Ground-state bootstrap of two coupled Kerr oscillators with two-photon driving

Bosonic modes a and b have, with no cut-off on the number of quanta,
  H = a†²a² − 0.25(a†² + a²) + 2b†²b² − b†b − 2(b†² + b²) + 0.25(a†b + b†a).
Bound its lowest eigenvalue E₀ on both sides.

Bounds, including derived ones, are rounded outwards (lower ones down, upper ones up). Widths and growth factors come from the printed numbers, and keep two significant digits.

Means are taken in a ground state, averaged over (a, b) → (−a, −b) and complex conjugation, so they are real. The equations of motion are
  [a, H] = 2a†a² − 0.5a† + 0.25b
  [b, H] = 4b†b² + 0.25a − 4b† − b
Stationarity, ⟨[O, H]⟩ = 0, gives
  O = a²: 4⟨a†a³⟩ + 2⟨a²⟩ − ⟨a†a⟩ + 0.5⟨ab⟩ − 0.5 = 0
  O = a†b: −2⟨a†b†a²⟩ + 4⟨b†²ab⟩ + 0.25⟨a†a⟩ − 3.5⟨ab⟩ − ⟨b†a⟩ − 0.25⟨b†b⟩ = 0
  O = ab: 2⟨a†a²b⟩ + 4⟨b†ab²⟩ + 0.25⟨a²⟩ − ⟨ab⟩ − 4.5⟨b†a⟩ + 0.25⟨b²⟩ = 0
  O = b²: 8⟨b†b³⟩ + 0.5⟨ab⟩ + 2⟨b²⟩ − 8⟨b†b⟩ − 4 = 0
No operator lowers the ground energy, so ⟨O†[H, O]⟩ ≥ 0:
  O = a: −2⟨a†²a²⟩ + 0.5⟨a²⟩ − 0.25⟨b†a⟩ ≥ 0
  O = a†: 2⟨a†²a²⟩ − 0.5⟨a²⟩ + 4⟨a†a⟩ + 0.25⟨b†a⟩ ≥ 0
  O = b: −4⟨b†²b²⟩ − 0.25⟨b†a⟩ + 4⟨b²⟩ + ⟨b†b⟩ ≥ 0
  O = b†: 4⟨b†²b²⟩ + 0.25⟨b†a⟩ − 4⟨b²⟩ + 7⟨b†b⟩ − 1 ≥ 0
  O = a†a: ⟨a²⟩ − 0.25⟨b†a⟩ ≥ 0
  O = a†b: 2⟨a†²b†a²b⟩ − 4⟨a†b†²ab²⟩ − 0.25⟨a†b†a²⟩ − 0.5⟨b†a²b⟩ + 4⟨a†ab²⟩ + 5⟨a†b†ab⟩ + 0.25⟨b†²ab⟩ − 4⟨b†²b²⟩ − 0.25⟨b†a⟩ + 4⟨b²⟩ + ⟨b†b⟩ ≥ 0

For a short certificate, H equals −4.15 + Σ v†Gv, where the positive pivots of G's Gaussian elimination show that it is a sum of squares:
  v = (b², a², b†b, a†a, b†², 1), G = [1.23954, 0, 0.1928, 0, 0, −1.815; 0, 0.7782, 0, 0, 0, −0.27906; 0.1928, 0, 0.7049, 0, −0.1928, −1.089406; 0, 0, 0, 0.2218, 0, −0.2452995; 0, 0, −0.1928, 0, 0.05556, 0.2295; −1.815, −0.27906, −1.089406, −0.2452995, 0.2295, 4.027209], pivots ≈ 1.2, 0.78, 0.67, 0.22, 4.8×10⁻⁴, 0.031
    v†Gv = a†²a² + 2b†²b² − 0.27906(a†² + a²) − 0.268799a†a − 1.9711(b†² + b²) − 1.251672b†b + 4.138329
  v = (b, a, b†, a†), G = [0.2458, 0.2521, −0.0289, 0.02832; 0.2521, 0.263, −0.02832, 0.02906; −0.0289, −0.02832, 0.005872, −0.0021; 0.02832, 0.02906, −0.0021, 0.005799], pivots ≈ 0.25, 0.0044, 0.0021, 0.0018
    v†Gv = 0.02906(a†² + a²) + 0.268799a†a + 0.25(a†b + b†a) − 0.0289(b†² + b²) + 0.251672b†b + 0.011671
So E₀ ≥ −4.15.

By themselves, squares O†O with O above degree 2 add nothing, since their leading terms can't cancel. They count in the rows that impose both ⟨O†O⟩ ≥ 0 and ⟨O†[H, O]⟩ ≥ 0. The table has the least and greatest ⟨H⟩ that the constraints allow, for all O up to a degree, from exactly checked semidefinite duals. The width between them is relative to 0.171, the best upper bound's gain over the best coherent state, whose energy is about −3.525.

constraints | free moments | lower | upper | width | seconds
squares only | 25 | −3.815 | none | — | 0.03
both, degree 2 | 35 | −3.815 | −1.681 | 12 | 0.07
both, degree 3 | 76 | −3.740 | −3.504 | 1.4 | 0.7
both, degree 4 | 138 | −3.69576634 | −3.679 | 0.098 | 7
both, degree 5 | 225 | −3.695766101 | −3.695766099 | 1.2×10⁻⁸ | 91

A trial state with 30 oscillator states a mode gives E₀ ≤ −3.695766100. With constraints left out at degree 4, each bound's distance from the opposite end of the best interval, [−3.695766101, −3.695766100], grows by the factor in brackets:

restriction | lower | upper
O above degree 2 only annihilates | −3.735 (×1.6×10⁵) | −3.373 (×19)
O above degree 2 has at most one creation operator | −3.7000 (×18000) | −3.671 (×1.5)
no O above degree 2 mixes modes | −3.713 (×72000) | −3.637 (×3.5)
⟨O†[H, O]⟩ ≥ 0 only to degree 3, stationarity kept | −3.69576647 (×1.5) | −3.679 (×1.0)
⟨O†O⟩ only to degree 3 | −3.711 (×63000) | −3.642 (×3.2)

With ⟨H⟩ at most the trial state's energy, the constraints bound other means, beside uncertified values.

mean of | certified at degree 4 | an optimum with squares only
a†a | [0.87038, 0.87041] | 0.77
b†b | [1.42213, 1.42214] | 1.49
a†²a² | [0.16293, 0.16294] | 0.13
a†² + a² | [0.74318, 0.74320] | 0.71
a†b + b†a | [−1.64102, −1.64100] | −1.75
a†b† + ab | [−1.59632, −1.59631] | −1.59
a†b†ab | [1.23012, 1.23017] | 1.11

The best coherent state, rounded to a = −0.7 and b = 1.1, gives E₀ ≤ −3.511. The ratio ⟨a†²a²⟩/⟨a†a⟩² is in [0.2150, 0.2151], so the number distribution is narrower than Poisson's. The covariance of a†a and b†b is negative, in [−0.00773, −0.00762].